Grand potential of free fermions on a three-dimensional net with coordination 6 at T = 1/2

The infinite net has sites A, B, C and D in each cell (r₁,r₂,r₃). The bonds are A–A(1,0,0), A–B, A–C(0,1,−1), A–D, A–D(0,0,−1), B–B(1,0,0), B–C, B–D(1,0,0), B–D(1,0,−1), C–C(1,0,0), C–D, C–D(1,−1,0) and their translates, where a bare letter means cell 0. Spinless fermions hop with the one-particle matrix h, whose elements are −1 on every bond, at zero chemical potential. With Boltzmann's constant 1, bound W = −T ln 2 − Ω, where Ω is the grand potential per site.

Bounds are rounded outwards (lower ones down, upper ones up), and the gaps between them come from the printed numbers.

Over h's eigenvalues ε, Ω = ⟨ε⟩/2 − T⟨ln 2cosh(ε/2T)⟩. So W is the mean of g(x) = (1/2) ln cosh(√x) over the spectrum of x = h². As a sum of T ln(1 + x/ν²) over Matsubara frequencies ν, g has derivatives of alternating sign. The largest absolute row sum of h is 6, so x ≤ 36.

Summing the squares in a row of hᵏ gives the diagonal of h²ᵏ.
At A and B, h²: 6×1² = 6; h⁴: 6² + 4² + 2×3² + 4×2² + 12×1² = 98; h⁶: 19² + 4×16² + 15² + 2×7² + 2×6² + 3×5² + 5×4² + 9×3² + 9×2² + 12×1² = 2064.
At C, h²: 6×1² = 6; h⁴: 6² + 2×3² + 6×2² + 12×1² = 90; h⁶: 2×16² + 2×15² + 2×14² + 2×7² + 2×6² + 4×5² + 6×4² + 8×3² + 10×2² + 12×1² = 1844.
At D, h²: 6×1² = 6; h⁴: 6² + 2×3² + 6×2² + 12×1² = 90; h⁶: 2×16² + 2×15² + 2×14² + 2×10² + 6×5² + 12×3² + 12×2² + 16×1² = 1876.

For k = 0, 1, …, the moments mₖ = ⟨xᵏ⟩ begin 1, 6, 94, 1962, 46950, 1218826, 33433960, 954574732. The means of (36 − x)xᵏ begin 30, 122, 1422, 23682, 471374, 10443776.

A Gauss, Radau or Lobatto rule replaces the spectrum by a few weighted nodes with the same moments up to order K, fixing none, one or both ends of x's range as nodes. The others are the roots of a polynomial that is orthogonal under the weight which vanishes at those ends. The rule integrates a Hermite interpolant of g, whose remainder has one sign, so rules with a node at 0 give lower bounds and the others upper bounds.
K = 1: Lobatto gives (5/6) g(0) + (1/6) g(36), so W ≥ 0.442.
   Gauss gives g(6), so W ≤ 0.882.
K = 2: Radau gives (29/47) g(0) + (18/47) g(47/3), so W ≥ 0.625.
   Radau gives (450/479) g(61/15) + (29/479) g(36) ≈ 0.630 + 0.161, so W ≤ 0.791.
K = 3: Lobatto gives 0.54258 g(0) + 0.42996 g(711/61) + 0.027460 g(36) ≈ 0 + 0.585 + 0.073, so W ≥ 0.658.
   Gauss, from the roots of 29x² − 699x + 1468, gives 0.8111 g(2.324) + 0.18894 g(21.779) ≈ 0.3559 + 0.3754, so W ≤ 0.732.
K = 4: Radau, from the roots of 367x² − 12159x + 70482, gives 0.4544 g(0) + 0.4402 g(7.490) + 0.1054 g(25.64) ≈ 0 + 0.451 + 0.230, so W ≥ 0.681.
   Radau, from the roots of 1736x² − 33561x + 54195, gives 0.749483 g(1.7784) + 0.235905 g(17.554) + 0.0146123 g(36) ≈ 0.2652 + 0.4125 + 0.0388, so W ≤ 0.717.
K = 5: Lobatto, from the roots of 54195x² − 1489489x + 6841044, gives 0.4084 g(0) + 0.4383 g(5.829) + 0.1446 g(21.65) + 0.008722 g(36) ≈ 0 + 0.379 + 0.286 + 0.023, so W ≥ 0.688.
   Gauss, from the roots of 16013x³ − 676015x² + 6582132x − 7364888, gives 0.67258 g(1.283) + 0.26437 g(12.70) + 0.063048 g(28.24) ≈ 0.181 + 0.380 + 0.146, so W ≤ 0.707.

Gaps are relative to the last row's midpoint, W ≈ 0.697, and some odd K are skipped.
K | W ≥ | W ≤ | gap/W
6 | 0.6931 | 0.7024 | 1.3%
7 | 0.6948 | 0.6997 | 0.70%
8 | 0.6960 | 0.6986 | 0.37%
10 | 0.69683 | 0.69760 | 0.11%
12 | 0.69708 | 0.69732 | 0.034%
14 | 0.697164 | 0.697236 | 0.010%
These rules and 14 exact moments took 0.6 s. The high-temperature series begins 3/2 − 47/12 + 109/5 − 26605/168 ≈ −139.0, with growing terms. Over a range of T, K = 8 gives:
T | W ≥ | W ≤
2 | 0.328677 | 0.328678
1 | 0.521191 | 0.521234
1/2 | 0.6960 | 0.6986
1/4 | 0.809 | 0.829
1/8 | 0.869 | 0.910

Now reverse the hopping's sign on the B–D(1,0,−1) bonds.
At A, h²: 6×1² = 6; h⁴: 6² + 3² + 5×2² + 13×1² = 78; h⁶: 3×14² + 2×13² + 10² + 6² + 3×5² + 2×4² + 10×3² + 10×2² + 13×1² = 1312.
At B, h²: 6×1² = 6; h⁴: 6² + 2×3² + 3×2² + 12×1² = 78; h⁶: 16² + 3×14² + 13² + 7² + 3×5² + 4×4² + 7×3² + 6×2² + 16×1² = 1304.
At C, h²: 6×1² = 6; h⁴: 6² + 2×3² + 5×2² + 12×1² = 86; h⁶: 16² + 2×15² + 2×14² + 12² + 6² + 3×5² + 4×4² + 7×3² + 9×2² + 16×1² = 1532.
At D, h²: 6×1² = 6; h⁴: 6² + 3² + 3×2² + 13×1² = 70; h⁶: 2×14² + 13² + 12² + 10² + 2×8² + 7² + 5² + 10×3² + 3×2² + 23×1² = 1132.
The moments become 1, 6, 78, 1320, 25158, 511356, …, first differing at m₂. With the same K for both models, it takes K = 4 to prove that this lowers Ω, by W ≥ 0.726 against the old bound, W ≤ 0.717.